Barta's bound for the Heisenberg model on an 11-site fragment of the simple cubic lattice

For 11 spins 1/2, H = Σ Sᵢ·Sⱼ over 15 bonds: 1–3, 1–7, 2–3, 2–4, 2–8, 3–5, 3–9, 4–5, 6–7, 6–8, 6–10, 7–9, 7–11, 8–9, 10–11. Bound the lowest energy E with total Sᶻ = 1/2, and the step from E to the lowest energy with Sᶻ = 3/2.

Bounds are rounded outwards (lower ones down, upper ones up) unless marked “about”. Errors and the step's range come from the printed bounds.

Rotating the sublattice {3,4,7,8,10} by π about z (Marshall) makes every exchange element −1/2, so E ≥ min Hψ/ψ for any ψ > 0 on the 462 configurations with 5 spins down. By Lieb–Mattis the ground state has spin (6 − 5)/2 = 1/2, so E is its energy. If a counts antiparallel bonds, ψ = 1 has Hψ/ψ = 3.75 − a. As a is at most 15 and averages 15×2×5×6/(11×10) = 90/11, −11.25 ≤ E ≤ −4.431.

Take ψ = tᵃ with t = 1.31. Exchanging an antiparallel bond's spins adds −½t^(the change in a) to the diagonal energy. The worst configuration at each a:
a | configurations | down spins of the worst | Hψ/ψ
15 | 1 | {3,4,7,8,10} | −3.75 − ½(2t⁻² + 2t⁻³ + 7t⁻⁴ + 4t⁻⁵) ≥ −6.485
13 | 5 | {3,5,7,8,10} | −2.75 − ½(t² + t⁻¹ + 3t⁻² + 2t⁻³ + 4t⁻⁴ + 2t⁻⁵) ≥ −6.247
12 | 11 | {2,5,7,9,10} | −2.25 − ½(2 + 3t⁻¹ + 5t⁻² + 2t⁻³) ≥ −6.297
11 | 24 | {3,4,7,9,10} | −1.75 − ½(t⁴ + 4t⁻¹ + 6t⁻²) ≥ −6.498
10 | 61 | {3,4,8,9,10} | −1.25 − ½(t⁵ + 3 + t⁻¹ + 3t⁻² + 2t⁻³) ≥ −6.380
9 | 80 | {3,5,7,9,10} | −0.75 − ½(t⁴ + t³ + t² + 1 + 2t⁻¹ + 3t⁻²) ≥ −6.343
8 | 119 | {3,5,8,9,10} | −0.25 − ½(t⁵ + 2t² + t + 3 + t⁻¹) ≥ −6.432
7 | 91 | {4,6,7,8,9} | 0.25 − ½(t⁵ + t³ + 3t² + 1 + t⁻¹) ≥ −6.259
6 | 43 | {4,5,6,8,10} | 0.75 − ½(t⁵ + t⁴ + 2t² + t + 1) ≥ −5.523
5 | 21 | {2,4,6,8,10} | 1.25 − ½(2t⁵ + t⁴ + 2t²) ≥ −5.797
4 | 4 | {2,3,4,5,9} | 1.75 − ½(t⁴ + t³ + t² + 1) ≥ −2.205
3 | 2 | {1…5} | 2.25 − ½(t⁵ + 2t⁴) ≥ −2.624
So E ≥ −6.498. Raising t worsens the row a = 11, and lowering it a = 15. Numerically, those values of a hold 16% and 20% of the true state's weight.

For comparison, H is the sum of the stars of 2, 3 and 4 bonds around {3,4,7,8,10}, with the minima −(2 + 2)/4, −(3 + 2)/4 and −(4 + 2)/4, so E ≥ −2×1 − 1.25 − 2×1.5 = −6.25.

The eigenvector certifies −5.88340 ≤ E ≤ −5.88339. Barta's and Rayleigh's bounds, each optimized, with parameters counted after symmetry and errors relative to that upper end:
  tᵃ (1 parameter): −6.497 (10%) and −5.623 (4.4%)
  a factor per bond and site (14 parameters): −6.243 (6.1%) and −5.752 (2.2%)
  + pairs at distance 2 (25 parameters): −6.111 (3.9%) and −5.847 (0.62%)
  + all pairs (30 parameters): −6.059 (3.0%) and −5.858 (0.43%)
Rayleigh's best t is about 1.414, and at its unrounded value Barta's bound is about −8.4.

With 4 spins down, such functions give [−5.248, −4.996]. So by them alone the step lies between −5.248 + 5.858 = 0.61 and −4.996 + 6.059 = 1.063. That sector's eigenvector certifies [−5.02094, −5.02093], and the two eigenvectors narrow the difference to [0.86245, 0.86247].